The magnetization curve of the spin-(1, 3/2) XX bond-alternating chain with single-ion anisotropy

Each cell n ∈ ℤ has spins aₙ and bₙ of lengths 1 and 3/2 (ħ = 1), and

H = H₀ − h Sᶻ_total, with H₀ = Σₙ [aˣₙbˣₙ + aʸₙbʸₙ − 0.5 (bˣₙaˣₙ₊₁ + bʸₙaʸₙ₊₁) + 2 [(aᶻₙ)² + (bᶻₙ)²]].

Bound M, the ground state's Sᶻ per cell, for h ≥ 0.

Bounds on energies, M and h are rounded outwards (lower ones down, upper ones up). Widths come from the printed bounds.

Let e(h) be the ground-state energy per cell. At h = 4, the translates of

K = aˣ₂bˣ₂ + aʸ₂bʸ₂ − 0.5 (bˣ₁aˣ₂ + bʸ₁aʸ₂) + 2 (aᶻ₂)² + 0.56 (bᶻ₁)² + 1.44 (bᶻ₂)² − 4 aᶻ₂ − 1.28 bᶻ₁ − 2.72 bᶻ₂

add up to H. The lowest sectors of K begin at −3.379 for total Sᶻ = 1 (9 states), −4.288 for 2 (6), −4.287 for 3 (3) and −3.5 for 4 (1). So e(4) ≥ −4.288.

Below, L ≤ e comes in the same way from clusters of up to seven spins, with optimized weights. These are separate certificates, which are not printed, and L(4) = −4.229 improves on the bound from K. A matrix-product state with ⟨H₀⟩ ≤ ε and magnetization m (both rounded safely) gives e ≤ U = ε − hm, rounded up. Reversing all spins shows that M ≥ 0 for h > 0. A ground state at h is a trial state at h′, so (h′ − h)M ≤ U(h) − L(h′), and the best h′ on each side gives the last column. A cluster certificate proves M = 2.5 for h > 5.092.

h | ε | m | U | L | proved M
0 | −0.8685 | 0 | −0.8685 | −0.902 | within ±0.20
0.4 | −0.8265 | 0.2087 | −0.9099 | −0.948 | 0.01 to 0.42
0.8 | −0.6631 | 0.4706 | −1.0395 | −1.074 | 0.22 to 0.54
1.2 | −0.6394 | 0.5 | −1.2394 | −1.258 | 0.41 to 0.57
1.6 | −0.6394 | 0.5 | −1.4394 | −1.465 | 0.45 to 0.72
2 | −0.1724 | 0.7603 | −1.693 | −1.726 | 0.57 to 0.95
2.4 | 0.3057 | 0.9776 | −2.0405 | −2.073 | 0.78 to 1.16
2.8 | 0.8967 | 1.2046 | −2.4761 | −2.503 | 1.00 to 1.39
3.2 | 1.7822 | 1.5 | −3.0178 | −3.031 | 1.28 to 1.52
3.6 | 1.7822 | 1.5 | −3.6178 | −3.6247 | 1.467 to 1.528
4 | 1.7822 | 1.5 | −4.2178 | −4.229 | 1.48 to 1.59
4.4 | 2.6685 | 1.7056 | −4.8361 | −4.853 | 1.51 to 1.91
4.8 | 4.2196 | 2.0427 | −5.5853 | −5.599 | 1.83 to 2.29
5.2 | 6.5 | 2.5 | −6.5 | −6.5 | 2.5

The trial states stay at m ≈ 1/2 (1/5 of saturation) from h = 1.2 to 1.6, but with U − L up to 0.0256 there, M is held only loosely. The trial state at h = 1.2 has, averaged over n, ⟨aᶻₙ⟩ = 0.177, ⟨bᶻₙ⟩ = 0.323, ⟨aˣₙbˣₙ + aʸₙbʸₙ⟩ = −1.386, ⟨bˣₙaˣₙ₊₁ + bʸₙaʸₙ₊₁⟩ = 0.884, ⟨(aᶻₙ)²⟩ = 0.258 and ⟨(bᶻₙ)²⟩ = 0.336.

The trial energy 1.7822 − 1.5h exceeds L(3.2) by at most 0.0132 and L(4) by at most 0.0112, so 1.5 − 0.0132/(h − 3.2) ≤ M ≤ 1.5 + 0.0112/(4 − h) in between. For 3.4 ≤ h ≤ 3.8, this keeps M within 1.43 to 1.56, where 3/2 is 3/5 of saturation. The trial state at h = 3.2 has, averaged over n, ⟨aᶻₙ⟩ = 0.790, ⟨bᶻₙ⟩ = 0.710, ⟨aˣₙbˣₙ + aʸₙbʸₙ⟩ = −0.914, ⟨bˣₙaˣₙ₊₁ + bʸₙaʸₙ₊₁⟩ = 0.525, ⟨(aᶻₙ)²⟩ = 0.795 and ⟨(bᶻₙ)²⟩ = 0.685.

At h = 3.6, the rows 3.2 and 4 give (−3.031 + 3.6178)/0.4 ≤ M ≤ (−3.6178 + 4.229)/0.4. That interval depends on the cluster (a run of sites in the order a₁, b₁, a₂, …) as follows.

best of up to three clusters of each length, by the sum of both L | L(3.2) | L(4) | M(3.6) | width, as a part of saturation | time
b₁a₂b₂ | −3.192 | −4.288 | 1.06 to 1.68 | 25% | 0.08 s
a₁…b₂ | −3.074 | −4.273 | 1.35 to 1.64 | 12% | 0.2 s
a₁…a₃ | −3.044 | −4.248 | 1.43 to 1.58 | 6.0% | 0.2 s
a₁…b₃ | −3.038 | −4.233 | 1.449 to 1.538 | 3.6% | 1 s
first table (up to 7 spins) | −3.031 | −4.229 | 1.467 to 1.528 | 2.4% | 4 s

The rounded table can't prove an exactly flat plateau, but it limits how wide one can be. A state of magnetization M has ⟨H₀⟩ ≥ L + hM for every row of the first table. To be a ground state it must lie at or below every trial energy, which is possible only between the fields listed here for chosen values of M.

M | ⟨H₀⟩ ≥ | lowest h | highest h
1/2 | −0.658 | (−0.658 + 0.8265)/(0.5 − 0.2087) ≥ 0.57 | (−0.1724 + 0.658)/(0.7603 − 0.5) ≤ 1.87
3/2 | 1.7753 | (1.7753 − 0.8967)/(1.5 − 1.2046) ≥ 2.97 | (2.6685 − 1.7753)/(1.7056 − 1.5) ≤ 4.35